The equation of state of the ionic Hubbard model on the Tasaki square lattice

Spin-½ electrons move on an infinite two-dimensional lattice with sites A, B and C in each cell. Each cell's bonds, with the far end's cell offset in brackets, are of two types:
  α (base): A–A(1,0), A–A(0,1), with t = 1
  β (teeth): A–B, A–C, B–A(1,0), C–A(0,1), with t = 2
Coordination numbers are 8 for A, and 2 for B and C.

  H = −Σ_bonds t T_ij + Σ_sites [U d_i + ε n_i],

with T_ij = Σ_σ (c†_iσ c_jσ + h.c.), n_i = n_i↑ + n_i↓ and d_i = n_i↑ n_i↓. Here U = 4; ε = −1 on A; ε = 1 on B and C. Let e(n) be the ground-state energy per site at n electrons per site. What do bounds on it prove about the chemical potential, the charge gap at n = 2/3 and phase separation?

Bounds are rounded outwards (lower ones down, upper ones up), the lines' intercepts down, trial values Φ up and the exact e(2) in the safe direction. Percentages come from the printed numbers.

Lower bounds come from Anderson's argument. In a symmetry-averaged state equivalent terms have equal means, so one cell of H − μ Σ n_i has the same mean as any cluster operator h with the same total coefficient for each type of term. That mean is at least the lowest level of h over all particle numbers. The equivalent sites are B ~ C. The coefficients are optimized on the sites A00 B00 C00 A01, and then on A01 B01 A10 C10 A11 B11 C11 A12, there with T_ij and S_i·S_j allowed on further pairs (S_i the spin at i), in 13 s a point. Sites are named by position, so B10 is site B of cell (1,0). Upper bounds are from mean-field states or strips in matrix-product states of bond dimension up to 64. The gap between the two is given relative to the energy that the upper bound gains over uncorrelated sites, filled at random so as to minimize just the on-site terms.

At n = 2/3, with sites numbered from 1 as listed, the coefficients on four sites, at μ = 0.71, round to
  h = −2 T_14 − 3.46 T_12 − 3.06 T_13 − 1.48 T_34 + 4.66 d_1 − 0.66 d_4 + 1.26 d_2 + 6.74 d_3 − 1.33 n_1 − 0.38 n_4 + 1.65 n_2 − 1.07 n_3.
With 0, 1, 2, … electrons the lowest levels are about 0.00, −6.21, −11.192, −11.192, −11.191, −9.87, −6.10, 1.12, 9.74. The proved minimum gives e ≥ [−11.1924 + 0.71 × 2]/3 ≥ −3.258.

The table's other lower bounds, including all those on 8 sites, come from separate certificates that are not shown. Unless stated otherwise, what follows uses the better lower bound in each row. Each certificate holds at every density, as a line of slope μ below e(n).
n | lower bound, 4 sites | lower bound, 8 sites | upper bound | uncorrelated sites | gap | the better bound's line
1/3 | −2.640 | −2.114 | −1.797 | −0.333 | 22% | −1.15 − 2.894n
2/3 | −3.258 | −2.361 | −2.160 | 0 | 9.3% | −3.226 + 1.297n
1 | −2.543 | −1.772 | −1.553 | 0.333 | 12% | −4.389 + 2.617n
4/3 | −0.543 | −0.400 | −0.243 | 1.333 | 10% | −8.639 + 6.179n
5/3 | 1.893 | 1.947 | 1.985 | 3.000 | 3.7% | −10.83 + 7.666n
Exactly, e(0) = 0 and e(2) = 14/3.

Since e is convex, its slopes on either side of n lie between those of any chords to a lower and a higher density. The best chords give:
  n = 1/3: μ ≥ (−2.114 − 0)/(1/3) ≥ −6.35 and μ ≤ (−2.160 + 2.114)/(1/3) ≤ −0.13
  n = 2/3: μ ≥ (−2.361 + 1.797)/(1/3) ≥ −1.70 and μ ≤ (−1.553 + 2.361)/(1/3) ≤ 2.43
  n = 1: μ ≥ (−1.772 + 2.160)/(1/3) ≥ 1.16 and μ ≤ (−0.243 + 1.772)/(1/3) ≤ 4.59
  n = 4/3: μ ≥ (−0.400 + 1.553)/(1/3) ≥ 3.45 and μ ≤ (1.985 + 0.400)/(1/3) ≤ 7.16
  n = 5/3: μ ≥ (1.947 + 0.243)/(1/3) ≥ 6.57 and μ ≤ (4.667 − 1.947)/(1/3) ≤ 8.16
The charge gap at n = 2/3, the jump of the slope, is at most 2.43 + 1.70 = 4.13. Chords cannot show that it is positive.

If two densities coexist, e is linear between them. That rules out these pairs, and any that enclose them:
  0 and 2/3: mixed with weights 1/2 and 1/2, they have energy at least −1.181, but e(1/3) ≤ −1.797;
  1/3 and 1: mixed with weights 1/2 and 1/2, they have energy at least −1.943, but e(2/3) ≤ −2.160;
  2/3 and 4/3: mixed with weights 1/2 and 1/2, they have energy at least −1.381, but e(1) ≤ −1.553;
  1 and 5/3: mixed with weights 1/2 and 1/2, they have energy at least 0.087, but e(4/3) ≤ −0.243;
  4/3 and 2: mixed with weights 1/2 and 1/2, they have energy at least 2.133, but e(5/3) ≤ 1.985.

At a given μ the density minimizes e − μn. A line a + sn and a trial value Φ of e − μn then require a + (s − μ)n ≤ Φ.
  At μ = −1 the state with n = 2/3 reaches −1.493, so n ≥ (−1.493 + 1.150)/(−2.894 + 1) ≥ 0.18 and n ≤ (−1.493 + 3.226)/(1.297 + 1) ≤ 0.76.
  At μ = 1.5 the state with n = 2/3 reaches −3.160, so n ≥ (−3.160 + 1.150)/(−2.894 − 1.5) ≥ 0.45 and n ≤ (−3.160 + 4.389)/(2.617 − 1.5) ≤ 1.11.
  At μ = 3.5 the state with n = 1 reaches −5.053, so n ≥ (−5.053 + 3.226)/(1.297 − 3.5) ≥ 0.82 and n ≤ (−5.053 + 8.639)/(6.179 − 3.5) ≤ 1.34.
  At μ = 5.5 the state with n = 4/3 reaches −7.576, so n ≥ (−7.576 + 4.389)/(2.617 − 5.5) ≥ 1.10 and n ≤ (−7.576 + 10.830)/(7.666 − 5.5) ≤ 1.51.